Intermediate Hamiltonians for a sum of two powers

In the continuum in three dimensions, H = −∇² + V(r) (ħ = 1, mass ½), with V(r) = r² + 0.2√r. Bound the lowest level E with ℓ = 0 and with ℓ = 1, by splitting off a solvable harmonic Hamiltonian H₀ and projecting the rest on N functions. Errors, in brackets, are relative to the kinetic energy.

Bounds are rounded outwards (lower ones down, upper ones up). Errors come from the printed numbers.

Write H = H₀ + W with W > 0. By Cauchy–Schwarz, W ≥ Σ|i⟩(B⁻¹)ᵢⱼ⟨j| for any N functions, where Bᵢⱼ = ⟨i|1/W|j⟩. Bazley takes H₀'s lowest eigenstates, so the levels are bounded below by those of an N×N matrix, but capped at the first level of H₀ that is left out. Ritz's upper bound uses ⟨i|W|j⟩ in place of B⁻¹. Integrals and eigenvalues are enclosed in interval arithmetic, and errors are measured from the middle of a validated node count's interval. The tables give that matrix's lowest eigenvalue, the cap, and the resulting bounds.

For ℓ = 0, 3.20693165 < E < 3.20693167, with a kinetic energy near 1.53, and the next level is between 7.250364 and 7.250366, with a kinetic energy near 3.53. The base potential r² leaves W = 0.2√r. H₀'s levels begin 3, 7 and 11, and its first two reduced radial functions are r e^(−r²/2) and (1 − 2r²/3)r e^(−r²/2). In the first, ⟨1/W⟩ ≈ 5.11383, whose inverse 0.195548 replaces ⟨W⟩ ≈ 0.2074102. For N = 2, with normalized functions, B ≈ [[5.113828, 1.043856], [1.043856, 4.474600]] and B⁻¹ ≈ [[0.205326, −0.0478993], [−0.0478993, 0.234658]].
N | matrix's lowest | cap | lower | Ritz | lower, next level
1 | 3.1955 | 7 | 3.195 (0.78%) | 3.20742 (0.032%) | 7.00 (7.1%)
2 | 3.20476 | 11 | 3.2047 (0.15%) | 3.206967 (0.0023%) | 7.235 (0.44%)
3 | 3.206028 | 15 | 3.20602 (0.060%) | 3.2069401 (0.00055%) | 7.2473 (0.087%)
4 | 3.206431 | 19 | 3.20643 (0.033%) | 3.2069348 (0.00021%) | 7.2490 (0.039%)
6 | 3.206706 | 27 | 3.20670 (0.015%) | 3.20693249 (0.000054%) | 7.24990 (0.013%)

Lowering the base to r² − 6 makes W more nearly constant, but lowers the caps. In its lowest state, ⟨1/W⟩ ≈ 0.16110664, whose inverse 6.207069 replaces ⟨W⟩ ≈ 6.2074102. For N = 2, with normalized functions, B ≈ [[0.161106636, 0.00109532529], [0.00109532529, 0.160004309]] and B⁻¹ ≈ [[6.2073579, −0.042493081], [−0.042493081, 6.2501226]].
N | matrix's lowest | cap | lower | Ritz | lower, next level
1 | 3.207069 | 1 | 1.00 (144%) | 3.20742 (0.032%) | 1.00 (177%)
2 | 3.2069113 | 5 | 3.206911 (0.0014%) | 3.206967 (0.0023%) | 5.00 (64%)
3 | 3.2069191 | 9 | 3.206919 (0.00083%) | 3.2069401 (0.00055%) | 7.250335 (0.00085%)
4 | 3.20692396 | 13 | 3.2069239 (0.00051%) | 3.2069348 (0.00021%) | 7.250346 (0.00054%)
6 | 3.20692806 | 21 | 3.2069280 (0.00024%) | 3.20693249 (0.000054%) | 7.2503574 (0.00022%)
The cap sets the lower bound on E at N = 1.
The lowered base gives the better lower bound on E at N = 2, 3, 4 and 6.

For ℓ = 1, 5.24159609 < E < 5.24159610, with a kinetic energy near 2.53, and the next level is between 9.271969 and 9.271970, with a kinetic energy near 4.53. With the base r², H₀'s levels begin 5, 9 and 13, and its first two reduced radial functions are r²e^(−r²/2) and (1 − 2r²/5)r²e^(−r²/2). In the first, ⟨1/W⟩ ≈ 4.26152, whose inverse 0.234658 replaces ⟨W⟩ ≈ 0.241979. For N = 2, with normalized functions, B ≈ [[4.26152, 0.673806], [0.673806, 3.94191]] and B⁻¹ ≈ [[0.241176, −0.0412252], [−0.0412252, 0.260731]].
N | matrix's lowest | cap | lower | Ritz | lower, next level
1 | 5.23466 | 9 | 5.2346 (0.28%) | 5.24198 (0.015%) | 9.00 (6.0%)
2 | 5.240753 | 13 | 5.24075 (0.033%) | 5.241616 (0.00079%) | 9.261 (0.24%)
3 | 5.241344 | 17 | 5.24134 (0.010%) | 5.2415996 (0.00014%) | 9.2704 (0.035%)
4 | 5.241488 | 21 | 5.24148 (0.0046%) | 5.2415972 (0.000044%) | 9.27147 (0.011%)
6 | 5.2415623 | 29 | 5.241562 (0.0013%) | 5.24159629 (7.7×10⁻⁶%) | 9.27184 (0.0029%)

Lowering the base to r² − 6 makes W more nearly constant, but lowers the caps. In its lowest state, ⟨1/W⟩ ≈ 0.1602123, whose inverse 6.241718 replaces ⟨W⟩ ≈ 6.24198. For N = 2, with normalized functions, B ≈ [[0.160212307, 0.000979984461], [0.000979984461, 0.159449860]] and B⁻¹ ≈ [[6.24195241, −0.0383632596], [−0.0383632596, 6.27179977]].
N | matrix's lowest | cap | lower | Ritz | lower, next level
1 | 5.241718 | 3 | 3.00 (89%) | 5.24198 (0.015%) | 3.00 (138%)
2 | 5.24158723 | 7 | 5.2415872 (0.00035%) | 5.241616 (0.00079%) | 7.00 (50%)
3 | 5.24159172 | 11 | 5.2415917 (0.00017%) | 5.2415996 (0.00014%) | 9.271952 (0.00039%)
4 | 5.24159394 | 15 | 5.2415939 (0.000087%) | 5.2415972 (0.000044%) | 9.2719606 (0.00020%)
The cap sets the lower bound on E at N = 1.
The lowered base gives the better lower bound on E at N = 2, 3 and 4.